Bound states of a network with four attractive vertices and two leads

The wires are AB, AC, AL, BC, BD, BE, EF, FG, FH, GI, HJ, IL, JK, JM, MN of length 1. Half-infinite leads start at A and L. A continuous ψ has the energy ∫ψ′² + Σαψ(vertex)², with α = −1 at C, H, I and M; α = 0 at A, B, D, F, J, K and L; α = 2 at E, G and N. Count the levels λ = −κ² below the continuum, and bound them.

Bounds on λ and κ are rounded outwards (lower ones down, upper ones up), and for the supersolution κ coth κℓ is rounded down and κ/sinh κℓ up. Percentages and factors come from the printed bounds, and are rounded up.

For given vertex values, named after the vertices, the least energy is approached with ψ linear on the wires and nearly constant on the leads:

3A² + 4B² + C² + D² + 4E² + 3F² + 4G² + H² + I² + 3J² + K² + 2L² + M² + 3N² − 2AB − 2AC − 2AL − 2BC − 2BD − 2BE − 2EF − 2FG − 2FH − 2GI − 2HJ − 2IL − 2JK − 2JM − 2MN
= (D − B)² + (K − J)² + 3(N − M/3)² + (2/3)(M − 3J/2)² + (1/2)(J − 2H)² − (H + F)² + (C − A − B)² + 2(A − B − L/2)² + 4(E − B/4 − F/4)² − (1/4)(B + F + 4L)² + 4(F − G/4 + L/4)² + (15/4)(G − 4I/15 + L/15)² + (11/15)(I − 14L/11)² + (89/22)L².

With two negative squares, there are exactly two negative levels.

Cutting every wire at its midpoint lowers all levels, and forcing ψ = 0 at a vertex's neighbours raises the lowest. Either way, each attractive vertex is left at the centre of a star, whose κ solves one equation.

vertex | cut star | pinned star
C, H, I, M | κ[2 tanh(κ/2)] = 1, κ ≤ 1.044 | unbound: Σ1/ℓ = 2 ≥ 1

So λ₁ ≥ −1.09. No pinned star binds, though the network does.

For given vertex values, the least energy plus κ²∫ψ² is a quadratic form. Its matrix Q has the diagonal α + κ×(leads) + Σκ coth κℓ and the off-diagonals −κ/sinh κℓ. At κ = 0.47, (κ coth κℓ, κ/sinh κℓ) is (1.072, 0.965) for ℓ = 1. Rounded down and applied to (16, 17, 28, 16, 14, 40, 16, 103, 27, 82, 74, 16, 95, 30), Q gives

A: 3.686×16 − 0.965×(17 + 28 + 16) = 0.111
B: 4.288×17 − 0.965×(16 + 28 + 16 + 14) = 1.486
C: 1.144×28 − 0.965×(16 + 17) = 0.187
D: 1.072×16 − 0.965×17 = 0.747
E: 4.144×14 − 0.965×(17 + 40) = 3.011
F: 3.216×40 − 0.965×(14 + 16 + 103) = 0.295
G: 4.144×16 − 0.965×(40 + 27) = 1.649
H: 1.144×103 − 0.965×(40 + 82) = 0.102
I: 1.144×27 − 0.965×(16 + 16) = 0.008
J: 3.216×82 − 0.965×(103 + 74 + 95) = 1.232
K: 1.072×74 − 0.965×82 = 0.198
L: 2.614×16 − 0.965×(16 + 27) = 0.329
M: 1.144×95 − 0.965×(82 + 30) = 0.6
N: 3.072×30 − 0.965×95 = 0.485

Such a positive vector with no negative row (a supersolution) makes Q positive semidefinite, so λ₁ ≥ −0.2209. In general Q has one negative pivot for each level below −κ². Take the pivots from A to N.

At κ = 0.458 they are 3.66, 4.02, 0.513, 0.669, 3.50, 2.94, 3.82, 0.794, 0.886, 2.02, 0.607, 0.861, 0.306, 0.021, and at 0.457 the negative one is N's −0.015, so −0.20977 ≤ λ₁ ≤ −0.20884.
At κ = 0.322 they are 3.42, 3.86, 0.371, 0.504, 2.98, 2.78, 3.72, 0.688, 0.797, 1.68, 0.459, −0.317, 0.324, 0.048, and at 0.321 the negative ones are L's −0.33 and N's −0.14, so −0.10369 ≤ λ₂ ≤ −0.10304.

Against those upper bounds, κ² of the deepest cut stars overstates the binding energies by at most a factor of 5.3 and a factor of 11, and the supersolution, with κ set just above the numerical ground state's, overstates the first by at most 5.8%.

With R the inverse of the zero-energy form's matrix, changing one α by −1/Rᵥᵥ makes that form singular, and a level passes through zero.

vertex | α | Rᵥᵥ | the count becomes
A | 0 | −45/89 | 1 for α ≥ 89/45 ≈ 1.98
B | 0 | −11/89 | 1 for α ≥ 89/11 ≈ 8.09
C | −1 | −73/89 | 1 for α ≥ 16/73 ≈ 0.219
D | 0 | 78/89 | 3 for α < −89/78 ≈ −1.14
E | 2 | 22/89 | 3 for α < −45/22 ≈ −2.05
F | 0 | 25/89 | 3 for α < −89/25 ≈ −3.56
G | 2 | 34/89 | 3 for α < −21/34 ≈ −0.618
H | −1 | −64/89 | 1 for α ≥ 25/64 ≈ 0.391
I | −1 | 157/89 | 3 for α < −246/157 ≈ −1.57
J | 0 | −78/89 | 1 for α ≥ 89/78 ≈ 1.14
K | 0 | 11/89 | 3 for α < −89/11 ≈ −8.09
L | 0 | 22/89 | 3 for α < −89/22 ≈ −4.05
M | −1 | −42/89 | 1 for α ≥ 47/42 ≈ 1.12
N | 2 | 25/89 | 3 for α < −39/25 ≈ −1.56